The magnetization curve of the spin-(½, ½, 1) Heisenberg isosceles triangular tube

Each cell n ∈ ℤ has spins aₙ, bₙ and cₙ of lengths ½, ½ and 1 (ħ = 1), and

H = H₀ − h Sᶻ_total, with H₀ = Σₙ [aₙ·aₙ₊₁ + bₙ·bₙ₊₁ + cₙ·cₙ₊₁ + 0.25 (aₙ·bₙ + bₙ·cₙ) + 0.5 aₙ·cₙ].

Bound M, the ground state's Sᶻ per cell, for h ≥ 0.

Bounds on energies, M and h are rounded outwards (lower ones down, upper ones up). Widths come from the printed bounds.

Let e(h) be the ground-state energy per cell. At h = 3.2, the translates of

K = a₂·a₃ + b₁·b₂ + c₁·c₂ + 0.25 a₂·b₂ + 0.1 b₁·c₁ + 0.15 b₂·c₂ + 0.5 a₂·c₂ − 2.5 aᶻ₂ − 0.7 aᶻ₃ − bᶻ₁ − 2.2 bᶻ₂ − 1.4 cᶻ₁ − 1.8 cᶻ₂

add up to H. The lowest sectors of K begin at −4.829 for total Sᶻ = 1 (30 states), −5.059 for 2 (17), −5.0931 for 3 (6) and −4.4625 for 4 (1). So e(3.2) ≥ −5.094.

Below, L ≤ e comes in the same way from clusters of up to ten spins, with optimized weights. These are separate certificates, which are not printed, and L(3.2) = −4.89 improves on the bound from K. A matrix-product state with ⟨H₀⟩ ≤ ε and magnetization m (both rounded safely) gives e ≤ U = ε − hm, rounded up. Reversing all spins shows that M ≥ 0 for h > 0. A ground state at h is a trial state at h′, so (h′ − h)M ≤ U(h) − L(h′), and the best h′ on each side gives the last column. A cluster certificate proves M = 2 for h > 4.455.

h | ε | m | U | L | proved M
0 | −2.4719 | 0 | −2.4719 | −2.667 | within ±0.39
0.4 | −2.4445 | 0.132 | −2.4973 | −2.697 | 0 to 0.56
0.8 | −2.3472 | 0.2933 | −2.5818 | −2.789 | 0 to 0.73
1.2 | −2.1658 | 0.474 | −2.7346 | −2.938 | 0.05 to 0.90
1.6 | −1.8796 | 0.6778 | −2.964 | −3.168 | 0.22 to 1.08
2 | −1.4403 | 0.9209 | −3.2821 | −3.449 | 0.43 to 1.33
2.4 | −0.834 | 1.1972 | −3.7072 | −3.828 | 0.67 to 1.48
2.8 | −0.3553 | 1.3821 | −4.2251 | −4.346 | 0.99 to 1.65
3.2 | 0.0852 | 1.5292 | −4.8082 | −4.89 | 1.22 to 1.73
3.6 | 0.511 | 1.6546 | −5.4455 | −5.545 | 1.38 to 1.80
4 | 0.9457 | 1.769 | −6.1303 | −6.213 | 1.55 to 1.88
4.4 | 1.6042 | 1.9248 | −6.8649 | −6.881 | 1.64 to 1.994
4.8 | 1.9375 | 2 | −7.6625 | −7.6625 | 2

The trial magnetization rises at every step of this grid until it saturates.

At h = 2.4, the rows 1.6 and 3.2 give (−3.168 + 3.7072)/0.8 ≤ M ≤ (−3.7072 + 4.89)/0.8. That interval depends on the cluster (a run of sites in the order a₁, b₁, c₁, a₂, …) as follows.

best of up to three clusters of each length, by the sum of both L | L(1.6) | L(3.2) | M(2.4) | width, as a part of saturation | time
a₁…c₂ | −3.585 | −5.09 | 0.15 to 1.73 | 79% | 0.08 s
c₁…c₃ | −3.372 | −4.894 | 0.41 to 1.49 | 54% | 0.3 s
b₁…c₃ | −3.291 | −4.893 | 0.52 to 1.49 | 49% | 0.9 s
a₁…c₃ | −3.197 | −4.89 | 0.63 to 1.48 | 43% | 1 s
first table (up to 10 spins) | −3.168 | −4.89 | 0.67 to 1.48 | 41% | 4 s

The rounded table can't prove an exactly flat plateau, but it limits how wide one can be. A state of magnetization M has ⟨H₀⟩ ≥ L + hM for every row of the first table. To be a ground state it must lie at or below every trial energy, which is possible only between the fields listed here for chosen values of M.

M | ⟨H₀⟩ ≥ | lowest h | highest h
0 | −2.667 | 0 | (−2.1658 + 2.667)/0.474 ≤ 1.06
1 | −1.428 | (−1.428 + 2.1658)/(1 − 0.474) ≥ 1.40 | (−0.3553 + 1.428)/(1.3821 − 1) ≤ 2.81